Torsional levels of 1,1,2-trichlorodisilane

Let φ be the H–Si–Si–Cl dihedral angle of 1,1,2-trichlorodisilane (SMILES Cl[SiH2][SiH](Cl)Cl). In cm⁻¹, on 2π-periodic functions,

H = −(d/dφ)F(d/dφ) + V, F = 0.319 + 0.003 cos φ − 0.027 cos 2φ,
V = 258 − 92 cos φ + cos 2φ + 209 cos 3φ.

V was fitted to MP2/def2-TZVP energies along a relaxed scan (rms error 1 cm⁻¹), and F to the inverse reduced moment of inertia; the rounded numbers define H. Let E₀ < E₁ < … be the levels whose states are even in φ. Bound the ground level E₀ and the spacings above it, and find what they prove about the shape of 1,1,2-trichlorodisilane. All claims are about this model, not about experiment.

Bounds, including derived ones, the tabulated min U and any figure marked "at least" or "at most", are rounded outwards (lower ones down, upper ones up). Percentages come from the printed numbers.

Between 0° and 180°, V peaks at 0° (376.0) and 122° (514.2). The well at 58° has V = 0.924 and V″ = 1918.05, so its harmonic quantum is √(2·0.332169·1918.05) = 35.696 and its harmonic ground level 18.772. The well at 180° has V = 142.000 and V″ = 1785.00, so its harmonic quantum is √(2·0.289000·1785.00) = 32.121 and its harmonic ground level 158.061.

For any S(φ), Barta's inequality with exp S gives E₀ ≥ min U, where U = V − (FS′)′ − FS′². A cosine series S makes U a polynomial in cos φ, whose minimum is checked by Sturm's theorem.

S = 23 cos φ − 10.7 cos 2φ gives U ≈ 97.75 + 71.54 cos φ + 82.02 cos 2φ + 45.06 cos 3φ + 69.89 cos 4φ + 6.99 cos 5φ − 3.09 cos 6φ, with the minima 10.94 at 57° and 11.67 at 131°.

S = −3.145 cos φ + 2.88 cos 2φ − 6.61 cos 3φ gives a U with the minima 18.133 at 53°, 18.133 at 64° and 109 at 157°.

S = 20.107 cos φ − 11.497 cos 2φ − 0.925 cos 3φ − 1.377 cos 4φ gives a U with the minima 18.271 at 52°, 18.274 at 63° and 18.294 at 150°.

cosines in S | best min U found | distance to the upper bound 18.566201, relative to the zero-point energy 17.6 | time
1 | 0.9 | 100% | 60 ms
2 | 10.9 | 44% | 100 ms
3 | 18.13 | 2.5% | 100 ms
4 | 18.27 | 1.7% | 200 ms
6 | 18.546 | 0.11% | 300 ms
8 | 18.5634 | 0.016% | 500 ms
12 | 18.56607 | 0.00074% | 1.3 s

Excited levels need another argument. Keep cos mφ for m ≤ M. Within the omitted waves H ≥ 0.289m², and only the first 3 of them couple back, so a finite matrix bounds every level from below. That floor passes E₅ only from m ≈ √(157.9/0.289) = 23.4. The upper ends are Ritz values, and the results after this table use M = 48. Rows that would repeat the one above are left out.

M | E₀ | E₅ | time
12 | [−19, 21] | [80, 247] | 9 ms
18 | [17.83, 18.67] | [102, 181] | 10 ms
24 | [18.5639, 18.5675] | [143, 158] | 20 ms
30 | [18.566196, 18.566205] | [157.928746, 157.928770] | 30 ms
36 | [18.566200, 18.566201] | [157.928764, 157.928765] | 30 ms

In this table Barta's bound with 4 cosines is passed at M = 24. The lowest harmonic level, 18.772, is too high by at least 0.20.

With E₁ in [53.4670, 53.4671], the spacing E₁ − E₀ is 34.900 to 34.901. The same truncation works in the other sector, where the bounds are subtracted before rounding. Among sin mφ, the lowest level is at most 9×10⁻¹⁰ above E₀. E₀ is about 357.4 below the lowest peak, at 0°.

Which levels belong to the well at 180°? A Ritz vector's residual, over the certified distance to the neighbouring levels, bounds the error in any probability (Davis–Kahan), here by 3×10⁻⁵. The weights from 122° to 180°, with its symmetric images, are:

level | energy | weight
E₀ | [18.566200, 18.566201] | ≤ 0.001
E₁ | [53.4670, 53.4671] | ≤ 0.001
E₂ | [87.5485, 87.5486] | ≤ 0.001
E₃ | [120.7802, 120.7803] | ≤ 0.001
E₄ | [153.1265, 153.1266] | ≤ 0.001
E₅ | [157.928764, 157.928765] | ≥ 0.999

So E₅ is the first of these levels to lie mostly in that range, and it is below the well's rim, 514.2. That conformer of 1,1,2-trichlorodisilane is 139.36 to 139.37 cm⁻¹ above the ground level. Against the well at 58°, the minima alone would say 141.08, and the harmonic levels 139.29.

Gaps and ratios use the printed bounds unless stated. Intermediate decimals and uncertified values are each rounded from full precision, but the harmonic levels and the differences between wells use the printed ones.